⁹Be in the p3/2–p1/2 shell model with a Gaussian force, spin 5/2

⁹Be is modelled as two protons and three neutrons outside an inert ⁴He core, in the finite basis of the orbits 0p3/2 and 0p1/2 at ε = 0 and 3 MeV. They interact only through the force v exp(−r₁₂²/(0.8 b)²), for oscillator orbitals of length b, with v = −40, −40, 0 and 0 MeV in triplet-even, singlet-even, triplet-odd and singlet-odd states. Bound E, the lowest of the 16 levels with spin I = 5/2.

Bounds are rounded outwards (lower ones down, upper ones up). Gaps come from the printed numbers, and each set of other percentages is rounded to sum to 100%, counting any unlisted rest.

Diagonal elements of the interaction V, in MeV:
p3/2–p3/2, J = 0…3: −3.06, −1.88, −0.84, −2.53
p3/2–p1/2, J = 1, 2: −3.18, −2.53 (T = 0) and 0, −1.69 (T = 1)
p1/2–p1/2, J = 0, 1: −1.53, −2.04
Between J = 0 pairs in p3/2, p1/2, V ≈ [−3.06, −2.16; −2.16, −1.53].

Average over all determinants of protons (p3/2)², neutrons (p3/2)³. Pair counts times means of the unrounded V, isospin 0 then 1, are 3.75·(−2.335) + 6.25·(−1.211) for p3/2–p3/2. With Σε = 0, this centroid, taken without regard to spin, is −16.33.

H is the sum over 10 pairs of V + (ε₁ + ε₂)/4, whose lowest eigenvalues, with their (J, T), are at least −4.180 (0, 1), −4.120 (1, 0), −2.528 (3, 0) and −2.082 (2, 1). So E ≥ 10·(−4.180) ≥ −41.80. By Sasaki's bound one pair state holds at most (5 − 1)/2 = 2 pairs, so filling the multiplets gives E ≥ 6·(−4.180) + 4·(−4.120) ≥ −41.56.

Minimizing ⟨H⟩ over two-body density matrices that obey necessary conditions gives a lower bound. Coupled to good angular momentum, the matrix has 15 entries, with ⟨I²⟩ = 35/4 (which fixes the spin only on average) and ⟨T²⟩ ≥ 3/4. D, Q and G require ⟨O†O⟩ ≥ 0 for O = aa, a†a† and a†a, and T1 and T2 require ⟨O†O + OO†⟩ ≥ 0 for a†a†a† and a†a†a, in blocks labelled by the rank and isospin of O. Where a row's optimum clearly violates a block not yet imposed, one is named.
conditions | blocks, largest size | E ≥ | gap | violated eigenvalue | time
D | 6, 3 | −31.87 | 292% | G(1, 0): −0.56 | 10 ms
DQ | 12, 3 | −31.87 | 292% | G(1, 0): −0.56 | 20 ms
DG | 14, 4 | −22.86 | 65% | T1(1/2, 1/2): −0.13 | 20 ms
DQG | 20, 4 | −22.86 | 65% | T1(1/2, 1/2): −0.13 | 30 ms
+T1 | 27, 5 | −21.61 | 33% | T2(1/2, 1/2): −0.069 | 40 ms
+T2 | 36, 17 | −21.25 | 24% | – | 60 ms
From above, diagonalization (27 states, 20 ms) gives −20.29. So −21.25 ≤ E ≤ −20.29 MeV, with the lower bound from the +T2 row, whose own certificate isn't printed. Gaps to that upper bound are shares of 3.96 MeV, the trial state's gain below the centroid.

In the trial state, the DQG certificate's squares make up its gap of 2.57 MeV (G 97%, D 3%). Of its 8 G blocks, these matter most. Listed, from unrounded values, are the lowest eigenvalue at the DQ optimum, the MeV lost if the block is dropped, its squares' value in the trial state, and the main transitions in its leading square.
block | eigenvalue | loss | value | transitions
(1, 0) | −0.56 | 2.8 | 0.54 | 59% p1/2→p3/2, 26% p1/2→p1/2, 12% p3/2→p1/2
(1, 1) | −0.37 | 1.1 | 1.70 | 45% p1/2→p3/2, 38% p3/2→p3/2, 12% p3/2→p1/2
(2, 0) | −0.44 | 0.13 | 0.24 | 72% p1/2→p3/2, 28% p3/2→p1/2

The orbits' occupations (uncertified), and the number of pairs in the fullest J = 0 isotriplet:
optimum | p3/2 | p1/2 | pairs
DQ | 3.99 | 1.01 | 4.68
DQG | 4.20 | 0.80 | 1.82
+T1 | 4.56 | 0.44 | 1.58
+T2 | 4.54 | 0.46 | 1.41
diagonalization | 4.19 | 0.81 | 0.99

The lowest level of each of these spins, with the same H, has these two lower bounds and upper bound:
I | DQG | +T2 | E ≤
1/2 | −25.04 | −23.45 | −20.33
3/2 | −24.23 | −22.79 | −22.20
5/2 | −22.86 | −21.25 | −20.29
7/2 | −20.84 | −18.82 | −18.03
9/2 | −17.82 | −14.72 | −14.66
These figures can't order I = 1/2 against I = 3/2. Above the I = 3/2 level, I = 5/2 lies at 0.95 to 2.50, I = 7/2 lies at 3.38 to 4.76 and I = 9/2 lies at 7.48 to 8.13 MeV.